Pairing of 68 active electrons in shells of a spherical metal cluster: quasi-spin bounds

Above 14 frozen levels, the model keeps six levels (2g, 3d, 4s, 1k, 2h, 3f) at ε = 0, 1.5, 2.1, 2.7, 3.1, 5.1 (in model units), with room for Ω = 9, 5, 1, 17, 11, 7 time-reversed pairs. All 68 electrons are paired (seniority 0). With p_j pairs in level j, and S₊ = Σ S_j₊ creating a pair in any state,
H = 3 p₂ + 4.2 p₃ + 5.4 p₄ + 6.2 p₅ + 10.2 p₆ − G S₊S₋, G = 0.1.
Bound the lowest energy E in this sector.

Bounds are rounded outwards (lower ones down, upper ones up), and the terms that go into them to the safe side. Gaps come from the printed numbers, unless stated otherwise.

The levels are quasi-spins 9/2, 5/2, 1/2, 17/2, 11/2, 7/2, with S_j₊S_j₋ = p_j(Ω_j − p_j + 1). The Fermi sea p = (9, 5, 1, 17, 2, 0) gives E ≤ 123.4 − 0.1·(9·1 + 5·1 + 1·1 + 17·1 + 2·10) = 118.2. The total quasi-spin is ≤ 25, so its Casimir gives S₊S₋ ≤ 34·17 = 578 and E ≥ 123.4 − 0.1·578 = 65.6. The state φ that attains 578 fills each level to 17/25, and has energy (17/25)·250.6 − 57.8 ≤ 112.61.

Schur complement. The state φ draws 34 of 50 places without replacement, so its energy variance is (34·16/49)·[1709.48/50 − (250.6/50)²] ≤ 100.69. Orthogonal to φ the quasi-spin is ≤ 24, so S₊S₋ ≤ 33·16 and H ≥ 123.4 − 0.1·528 = 70.6. The lower root of (112.608 − E)(70.6 − E) = 100.69 gives E ≥ 68.32.

Pair vibrations (RPA). Close the lowest five levels, with 43 pairs and energy 179.2. Let b = S_j₋/√Ω_j above and S_j₊/√Ω_j below. Then b†b is at most the number of excitations and [b, b†] ≤ 1, so Bogoliubov's sum of squares for true bosons, if stable, still bounds H from below. Give the bosons the coupling 0.052, and bound the other 0.048 of G by the Casimir. The modes solve
9/z + 5/(z − 3) + 1/(z − 4.2) + 17/(z − 5.4) + 11/(z − 6.2) + 7/(10.2 − z) = 1/0.052.
At z = 7.819 the left side is at most 1.152 + 1.038 + 0.277 + 7.028 + 6.795 + 2.940 < 1/0.052, so this chemical potential is stable, and the roots below that are ≤ 0.348, 3.181, 4.232, 5.808 and 7.819. Their shifts from the closed levels give the zero-point energy, and the nine missing pairs count at the chemical potential, so E ≥ 179.2 − 9·7.819 − (0.348 − 0) − (3.181 − 3) − (4.232 − 4.2) − (5.808 − 5.4) − (7.819 − 6.2) − 0.048·578 ≥ 78.49.

Cauchy–Schwarz. Here the hole ordering S₊S₋ = S₋S₊ + 18 does better. With weights w = 0.11, 0.1, 0.03, 0.34, 0.26, 0.16 of sum 1, S₋S₊ ≤ Σ S_j₋S_j₊/w_j, so H ≥ Σ f_j(p_j) − 1.8 with convex f_j:
f₁ = −(0.1/0.11)(p + 1)(9 − p), increments −6.36, −4.55, −2.73, −0.91, …, 8.18
f₂ = 3 p − (0.1/0.1)(p + 1)(5 − p), increments 0, 2.00, 4.00, 6.00, 8.00
f₃ = 4.2 p − (0.1/0.03)(p + 1)(1 − p), increments 7.53
f₄ = 5.4 p − (0.1/0.34)(p + 1)(17 − p), increments 0.99, 1.58, 2.16, 2.75, …, 10.40
f₅ = 6.2 p − (0.1/0.26)(p + 1)(11 − p), increments 2.74, 3.51, 4.28, 5.05, …, 10.43
f₆ = 10.2 p − (0.1/0.16)(p + 1)(7 − p), increments 7.08, 8.33, 9.58, 10.83, 12.08, 13.33, 14.58
The 34 smallest increments end at 8.00 (next: 8.05) and give p = (8, 5, 1, 12, 7, 1), so E ≥ −8.182 + 15 + 4.2 + 45.682 + 31.092 + 2.7 − 1.8 ≥ 88.69.

Barta. No off-diagonal element of H is positive, so E is at least the least local energy Hψ/ψ of any ψ > 0. With the amplitude Π x_j^p_j on each placement of the 34 pairs, Hψ/ψ = Σ 2ε_j p_j − G[34 + (Σ p_j/x_j)(Σ (Ω_j − p_j) x_j)]. For x = 1, 0.743, 0.631, 0.52, 0.423, 0.187, the five lowest of the 5,760 fillings p and the highest are
(0, 0, 0, 16, 11, 7): 226 − 0.1·(34 + 94.208·13.866) ≥ 91.97
(9, 5, 1, 17, 2, 0): 123.4 − 0.1·(34 + 54.735·5.116) ≥ 91.99
(9, 0, 0, 7, 11, 7): 177.4 − 0.1·(34 + 85.8995·9.546) ≥ 92.00
(9, 5, 0, 2, 11, 7): 165.4 − 0.1·(34 + 83.014·8.431) ≥ 92.01
(9, 5, 1, 1, 11, 7): 164.2 − 0.1·(34 + 82.676·8.32) ≥ 92.01
(0, 5, 1, 17, 11, 0): 179.2 − 0.1·(34 + 67.012·10.309) ≥ 106.71
So E ≥ 91.97.

The projected BCS state (S₁₊ + 0.66 S₂₊ + 0.53 S₃₊ + 0.41 S₄₊ + 0.34 S₅₊ + 0.13 S₆₊)³⁴|0⟩/34! has a squared norm of about 7.47×10⁻¹¹, the t³⁴ coefficient of (1 + t)⁹ (1 + 0.4356 t)⁵ (1 + 0.2809 t) (1 + 0.1681 t)¹⁷ (1 + 0.1156 t)¹¹ (1 + 0.0169 t)⁷. It has ⟨p⟩ ≈ 8.45, 4.34, 0.808, 12.1, 6.93, 1.34 and, from unrounded values, Σ 2ε_j⟨p_j⟩ ≤ 138.5581 and ⟨S₊S₋⟩ ≥ 436.0165, so E ≤ 138.5581 − 0.1·436.0165 ≤ 94.957. Barta's least and greatest local energies Hψ/ψ for a converged ψ > 0 (5,760 components, 0.2 s) give 94.937 ≤ E ≤ 94.938, with ⟨p⟩ ≈ 8.44, 4.33, 0.806, 12.1, 6.90, 1.41. That upper bound is a gain of 23.262 on the sea, of which this projected state misses 0.082%.

The column G = 0.1 gives the gap from each lower bound above to 94.938, as a share of that gain. The other two use their own gains, and retuned, unrounded bounds.
method | G = 0.025 | G = 0.1 | G = 0.4 | time
Casimir | 835% | 126% | 25% | <1 ms
Schur | 895% | 114% | 15% | <1 ms
bosons | 209% | 71% | 17% | 0.2 s
Cauchy–Schwarz | 128% | 27% | 16% | 0.1 s
Barta | 84% | 13% | 0.86% | 0.1 s